Slowest relaxation of a stirred mixture of 3 species

N particles react by
A + B ⇌ 2B, k = 1 forward, 2 back
A + B ⇌ B + C, k = 1 forward, 2 back
A + C ⇌ B + C, k = 1 forward, 2 back
A + C ⇌ 2C, k = 1 forward, 2 back
B + C ⇌ 2C, k = 1 forward, 1 back
at rates k·nn′/N, or k·n(n − 1)/N for like reactants. Bound the master equation's least nonzero decay rate Δ, over all compositions, as N → ∞.

All bounds are rounded outwards (lower ones down, upper ones up). The percentage width comes from the printed bounds.

Write dp/dt = −Hp/N. Detailed balance holds at A:B:C = 2:1:1, so H is similar to a sum of positive terms hᵢⱼ, one for each pair of particles. Two particles: H = [[2,0,−4,−2,0], [0,2,0,−2,−4], [−1,0,4,0,0], [−1,−1,0,5,−2], [0,−1,0,−1,6]] on AB,AC,BB,BC,CC; and H = 0 on any other pair. So a pair term has norm at most 7.298.

Upper bounds. The fractions obey a′ = −2ab − 2ac + 2b² + 4bc + 2c², b′ = ab + ac − 2b² − 3bc + c², c′ = ab + ac − bc − 3c². Near an equilibrium, linear observables are eigenfunctions up to an error of order 1/√N, so each nonzero eigenvalue x of the linearized dynamics is at least Δ. Among the species present, its matrix is minus the Jacobian. For absent species it is instead minus the rate matrix of one such particle in that background, which counts as lost when a reaction leaves two of them. For example, by composition A:B:C,
1:0:0 has [[0,0,0], [0,2,0], [0,0,2]], x(x − 2)² = 0, so Δ ≤ 2.
2:1:1 has [[4,−4,−4], [−2,5,−1], [−2,−1,5]]/4, x(2x − 3)(x − 2) = 0, so Δ ≤ 3/2.

Lower bounds. H² sums products of pair terms that coincide (≥ 0), share one particle (T) or are disjoint (R ≥ 0). If T + tR ≥ κH for n particles and some fixed t, averaging over the n-subsets of N particles gives T + tR(n − 3)/(N − 3) ≥ κH(N − 2)/(n − 2). For large N the left side is at most H², so Δ ≥ κ/(n − 2). For n = 3, κ is the least generalized eigenvalue away from the zero mode. On the class of connected states on which H acts:
AAB,AAC,ABB,ABC,ACC,BBB,BBC,BCC,CCC: H = [[4,0,−4,−2,0,0,0,0,0], [0,4,0,−2,−4,0,0,0,0], [−2,0,8,0,0,−12,−4,0,0], [−2,−2,0,9,−2,0,−8,−8,0], [0,−2,0,−1,10,0,0,−4,−12], [0,0,−2,0,0,12,0,0,0], [0,0,−2,−2,0,0,14,−2,0], [0,0,0,−2,−2,0,−2,16,−6], [0,0,0,0,−2,0,0,−2,18]], T = [[8,0,−24,−12,0,48,32,16,0], [0,8,0,−12,−24,0,16,32,48], [−12,0,64,8,0,−168,−60,4,0], [−12,−12,16,72,0,0,−124,−120,60], [0,−12,0,0,80,0,16,−52,−228], [4,0,−28,0,0,108,4,0,0], [8,4,−30,−31,8,12,142,−30,12], [4,8,2,−30,−26,0,−30,192,−126], [0,4,0,5,−38,0,4,−42,234]], (κ² − 12κ + 4)(193κ⁶ − 7954κ⁵ + 120377κ⁴ − 814476κ³ + 2418724κ² − 2964032κ + 1163264) = 0, κ = 6 − 4√2
So Δ ≥ 0.343.

Lower bounds on Δ as n grows. Knabe's version uses only the n-particle gap ε and the pair term's norm, and the other columns are κ/(n − 2):
n | largest matrix | gap ε of H ≥ | Knabe (ε − 7.298)/(n − 2) | t = 0 | t = 1 | t = 100 | seconds
3 | 9 | 1.949 | none | 0.343 | 0.343 | 0.343 | 0.02
4 | 14 | 3.088 | none | 0.343 | 0.411 | 0.655 | 0.03
5 | 20 | 4.321 | none | 0.343 | 0.479 | 0.935 | 0.03
7 | 35 | 7.021 | none | 0.343 | 0.613 | 1.37 | 0.03
10 | 65 | 11.44 | 0.517 | 0.343 | 0.809 | 1.4931 | 0.04
15 | 135 | 19.07 | 0.905 | 0.343 | 1.11 | 1.4961 | 0.09
25 | 350 | 34.15 | 1.16 | 0.343 | 1.34 | 1.4979 | 0.7

So 1.4979 ≤ Δ ≤ 3/2, a width of 0.14% of the upper bound. A worst state (uncertified) at n = 25, t = 100 has mean composition 48:26:26%, against 50:25:25% for the best equilibrium above.